Free energy of a four-colour vertex model on the square lattice

Each edge of the infinite square lattice has one of the colours a, b, c, d. Counting the distinct colours on its four edges, a vertex has Boltzmann weight 2 with one colour; 1 with three colours; and is otherwise forbidden. Bound κ = lim Z^(1/N), where Z sums these weights on a rectangle of N vertices, with the outgoing edges free. The free energy per vertex is −kT ln κ.

Bounds are rounded outwards (lower ones down, upper ones up). Gaps and percentages come from the printed numbers.

Let λₙ and μₙ be the growth factors of Z per row on an open strip and on a cylinder, with rows of n vertices. Building Z column by column instead uses a matrix S that is symmetric, because the weights are mirror symmetric. Rayleigh's principle for S, with half of a strip as trial vector, gives κ^(n−m) ≥ λₙ/λₘ for even m < n, and tr Sⁿ gives κⁿ ≤ μₙ for even n (Calkin–Wilf).

Each growth factor is the top eigenvalue of a transfer matrix T, in which a row stands for the n edges that lead to the next. Rows equivalent under spatial symmetry or any permutation of the states form one class. Entry (i, j) sums the weights of all rows of class j that can follow one of class i. Rows that are forbidden, or that nothing can follow, are left out.

With no vertices a row is one free edge, so λ₀ = 4.
Strip of 1, on a alone: λ₁ = 38.
Strip of 2, on aa, ab: T = [94 270; 90 270], so λ₂ = 182 + 2√8011 ≈ 361.01.
Cylinder of 2, joined both ways round, on aa, ab: T = [40 54; 18 72], so μ₂ = 56 + 2√307 ≈ 91.043.
Strip of 3, on aaa, aab, aba, abc: T = [230 1332 648 1278; 222 1312 636 1278; 216 1272 642 1278; 213 1278 639 1282] maps (2, 2, 2, 2) to (6976, 6896, 6816, 6824), so 6816/2 ≤ λ₃ ≤ 6976/2. Numerically, λ₃ ≈ 3429.7.
Cylinder of 3, on aaa, aab, abc: T = [56 486 336; 54 488 316; 56 474 322] maps (2, 2, 2) to (1756, 1716, 1704), so 1704/2 ≤ μ₃ ≤ 1756/2. Numerically, μ₃ ≈ 857.04.
Cylinder of 4, on aaaa, aaab, aabb, aabc, abab, abac, abcd: T = [184 1512 924 3072 402 1572 768; 126 1612 760 3104 376 1498 754; 154 1520 892 2992 356 1548 772; 128 1552 748 3108 382 1486 746; 134 1504 712 3056 376 1516 736; 131 1498 774 2972 379 1528 768; 128 1508 772 2984 368 1536 770] maps (2, 2, 2, 2, 2, 2, 2) to (16868, 16460, 16468, 16300, 16068, 16100, 16132), so 16068/2 ≤ μ₄ ≤ 16868/2. Numerically, μ₄ ≈ 8146.0.

Each eigenvalue lies between a Rayleigh quotient and the largest ratio (Tv)ᵢ/vᵢ of a positive vector (Collatz–Wielandt), and what follows uses those enclosures unrounded, or the exact values. The table takes the best m, and gives the least gap so far in ln κ over the estimated entropy, Δ ≈ 2.21 per vertex. The time at n = 5 includes finding μ₅.
n | m | κ ≥ | κ ≤ | gap/Δ | time
1 | 0 | 9.5000 | – | – | <0.01 s
2 | 0 | 9.5001 | 9.5417 | 0.20% | <0.01 s
3 | 2 | 9.5002 | – | 0.20% | <0.01 s
4 | 2 | 9.500222 | 9.500282 | 0.00029% | 0.01 s
5 | 4 | 9.500222 | – | 0.00029% | 0.04 s
6 | 4 | 9.50022235 | 9.50022248 | 6.2×10⁻⁷% | 0.2 s
7 | 6 | 9.50022235 | – | 6.2×10⁻⁷% | 0.1 s
8 | 6 | 9.50022235555 | 9.50022235582 | 1.3×10⁻⁹% | 3 s

Parity matters here: μ₃^(1/3) = 9.4988 is below κ.

Altogether 2.251315204179 ≤ ln κ ≤ 2.251315204209. Averaging each vertex weight independently, like Pauling, gives κ ≈ 16 × 152/256 = 9.5000, whose logarithm lies 0.0011% of Δ below the lower bound.